Free energy of a spin-1/2 Heisenberg cluster of seven sites

Quantum spins a, b, c, d, e, f, g of size 1/2 have H = ΣJ S·S′ = −(a·d + a·e + b·c + f·g) + b·d + b·e + c·f + c·g. With ħ and Boltzmann's constant 1, bound F = −T ln Z at T = 1.

Bounds are rounded outwards (lower ones down, upper ones up), and the gaps between them come from the printed numbers.

There are 2⁷ = 128 states. With X = S(S + 1) = 3/4, the means mₙ of Hⁿ over them are m₁ = 0, m₂ = ΣJ²XX′/3 = (4×(3/4)² + 4×(3/4)²)/3 = 3/2 and, with one triangle, cfg, m₃ = (2/3)ΣΠ(JX) − ΣJ³XX′/6 = (2/3)(−27/64) − 0/6 = −9/32. Exact integer traces give the next ones as 189/32, −345/128, 2127/64, −6531/256.

Adding angular momenta, −a·(d + e) ≥ −1/2, −b·c ≥ −1/4, b·(d + e) ≥ −1, c·(f + g) ≥ −1 and −f·g ≥ −1/4, so H ≥ −3. Likewise −a·(d + e) ≤ 1, −b·c ≤ 3/4, b·(d + e) ≤ 1/2, c·(f + g) ≤ 1/2 and −f·g ≤ 3/4, so H ≤ 7/2.

Z/128 is the mean over the spectrum of φ(x) = exp(−x), whose derivatives alternate in sign. A Gauss, Radau or Lobatto rule replaces the spectrum by a few weighted nodes with the same first K moments. It fixes none, one or both of those two ends as nodes, and the others are the roots of an orthogonal polynomial. By Hermite's remainder it overestimates Z if it has a node at −3, and otherwise underestimates it.
K = 2: Radau gives (1/7) φ(−3) + (6/7) φ(1/2) ≈ 2.869 + 0.520, so F ≥ −6.073.
   Radau gives (49/55) φ(−3/7) + (6/55) φ(7/2) ≈ 1.368 + 0.003, so F ≤ −5.167.
K = 3: Lobatto gives (365/3887) φ(−3) + 0.8536 φ(11/96) + (222/4225) φ(7/2) ≈ 1.886 + 0.761 + 0.002, so F ≥ −5.827.
   Gauss, from the roots of 16x² + 3x − 24, gives 0.4618 φ((−3 − √1545)/32) + 0.5382 φ((−3 + √1545)/32) ≈ 1.732 + 0.173, so F ≤ −5.496.
K = 4: Radau, from the roots of 1184x² − 1008x − 1161, gives (205/4173) φ(−3) + 0.594836 φ(−0.65218) + 0.356039 φ(1.5035) ≈ 0.987 + 1.142 + 0.079, so F ≥ −5.645.
   Radau, from the roots of 1168x² + 1080x − 1383, gives 0.33045 φ(−1.6446) + 0.6475 φ(0.7200) + 0.02209 φ(7/2) ≈ 1.711 + 0.315 + 0.001, so F ≤ −5.558.
K = 5: Lobatto, from the roots of 19630x² − 3243x − 20792, gives 0.03778 φ(−3) + 0.4780 φ(−0.9499) + 0.4727 φ(1.115) + 0.01150 φ(7/2) ≈ 0.759 + 1.236 + 0.155 + 0.0003, so F ≥ −5.618.
   Gauss, from the roots of 19680x³ + 6368x² − 76296x − 4017, gives 0.1722 φ(−2.113) + 0.6127 φ(−0.05246) + 0.2151 φ(1.842) ≈ 1.425 + 0.646 + 0.034, so F ≤ −5.596.
K = 6: Radau, from the roots of x³ − 1.1243x² − 2.6442x + 1.2156, gives 0.02689 φ(−3) + 0.3004 φ(−1.395) + 0.5418 φ(0.4137) + 0.1309 φ(2.106) ≈ 0.540 + 1.212 + 0.358 + 0.016, so F ≥ −5.607.
   Radau, from the roots of x³ + 1.2351x² − 3.0340x − 1.2834, gives 0.12335 φ(−2.3085) + 0.5464 φ(−0.3820) + 0.3240 φ(1.455) + 0.006246 φ(7/2) ≈ 1.241 + 0.801 + 0.076 + 0.0002, so F ≤ −5.602.

Twenty traces took 0.01 s. Gaps are relative to −T ln 128 − F, which is 0.753 at the last row's midpoint.
K | F ≥ | F ≤ | gap
6 | −5.6066 | −5.6021 | 0.60%
7 | −5.60547 | −5.60468 | 0.10%
8 | −5.60503 | −5.60490 | 0.017%
9 | −5.604962 | −5.604942 | 0.0027%
10 | −5.6049464 | −5.6049449 | 0.00020%
11 | −5.60494562 | −5.60494543 | 2.5×10⁻⁵%
For the lower bound at K = 6, the bond-by-bond floor −4 gives −5.6102, and the floor −2.77 from a certified diagonalization gives −5.6057.

The susceptibility has χT = tr M²e^(−H/T)/Z, with M = ΣSᶻ. The same rules bound that trace, on the spectrum weighted by M², and it is divided by the opposite bound on Z. The mean of M² over all states is ΣX/3 = 7/4, that of M²H is (2/9)ΣJXX′ = 0, and higher powers of H give 29/16, −63/128, 745/128, −2215/512. With K = 12:
T | F ≥ | F ≤ | χT ≥ | χT ≤
4 | −19.598 | −19.597 | 1.725 | 1.726
2 | −10.086 | −10.085 | 1.655 | 1.656
1 | −5.605 | −5.604 | 1.446 | 1.447
1/2 | −3.780 | −3.779 | 1.120 | 1.122
1/4 | −3.185 | −3.183 | 1.009 | 1.018